Relaxation rate of a birth–death process with pairwise autocatalysis

A count n = 0, 1, 2, … rises by one at rate b(n) = 4 + 2n + 0.1n(n − 1) (inflow + division + pairwise autocatalysis) and falls by one at rate d(n) = 0.5n(n − 1) + min(n, 6) (pairwise competition + service). Bound the generator's gap Δ, with no cut-off on n.

Bounds are rounded outwards (lower ones down, upper ones up), and the constant B in Hardy's inequality is rounded up. Percentages come from the printed bounds.

For any observable f, the differences f(n+1) − f(n) decay under a tridiagonal matrix whose row n is −d(n), a(n) = b(n) + d(n+1), −b(n+1). Constants drop out, so its lowest level is Δ. A positive trial vector with successive ratios v(n) gives Chen's Barta-type bound Δ ≥ inf κ(n), κ = a(n) − d(n)/v(n−1) − b(n+1)v(n).
With v = 1, κ = 0.8n − 2 for n ≥ 6, and runs −1, −0.2, 0.6, 1.4, 2.2, 3, …. Its least value is at n = 0, and gives no bound.

From π(n+1)/π(n) = b(n)/d(n+1), the equilibrium π runs 0.0149, 0.0594, 0.1189, 0.1625, 0.1722, 0.1516, 0.1155, 0.0813, 0.0531, 0.0323, 0.0185, 0.0100, 0.0051, 0.0025, …, with median 4. Hardy's inequality gives Δ ≥ 1/(4B), where B is the largest product of a tail's probability and the resistance Σ1/(πb) between it and the median. From the unrounded π, the largest on each side are 0.0743 × 4.41 for n ≤ 1 and 0.320 × 0.852 for n ≥ 6. So Δ ≥ 1/(4 × 0.328) ≥ 0.762.

To force κ ≥ x, take p(n) = b(n+1)v(n) from the pivots p(n) = a(n) − x − b(n)d(n)/p(n−1):
n | b | d | a | p at x = 2.06, rounded down | at 2.07, up
0 | 4 | 0 | 5 | 2.94 | 2.93
1 | 6 | 1 | 9 | 4.899 | 4.883
2 | 8.2 | 3 | 14.2 | 7.118 | 7.093
3 | 10.6 | 6 | 20.6 | 9.604 | 9.564
4 | 13.2 | 10 | 28.2 | 12.39 | 12.33
5 | 16 | 15 | 37 | 15.56 | 15.47
6 | 19 | 21 | 46 | 18.29 | 18.14
7 | 22.2 | 27 | 56.2 | 21.36 | 21.09
8 | 25.6 | 34 | 67.6 | 24.79 | 24.26
9 | 29.2 | 42 | 80.2 | 28.66 | 27.58
10 | 33 | 51 | 94 | 33.21 | 30.91
11 | 37 | 61 | 109 | 38.97 | 33.92
12 | 41.2 | 72 | 125.2 | 47.01 | 35.68
13 | 45.6 | 84 | 142.6 | – | 33.18
14 | 50.2 | 97 | 161.2 | – | 12.38
15 | 55 | 111 | 181 | – | −314.2
As p(12) ≥ b(13), continue with v = 1. Then κ(13 + j) − 2.06 ≥ 0.8j + 6.34 ≥ 0, so Δ ≥ 2.06. The pivot −314.2 shows that a finite block has a level at or below 2.07, so Δ ≤ 2.07.

The same two tests, with x optimized:
pivots kept | tail v | Δ ≥ | Δ ≤ | width over the best upper bound | seconds
3 | 1 | 0.291 | 3.28 | 145% | 0.04
6 | 1 | 1.65 | 2.49 | 41% | 0.03
9 | 1 | 1.982 | 2.19 | 10% | 0.03
12 | 1 | 2.0585 | 2.088 | 1.4% | 0.04
15 | 1 | 2.06632 | 2.0692 | 0.14% | 0.04
18 | 1 | 2.06689 | 2.06711 | 0.011% | 0.03
21 | 1 | 2.06692 | 2.06695 | 0.0015% | 0.04

So 2.06692 ≤ Δ ≤ 2.06695, a width of 0.0015% of the upper bound. Hardy reaches 37% of that bound. The test function n has ⟨b⟩/Var n ≈ 15.5/5.96, about 1.26 times that bound (uncertified).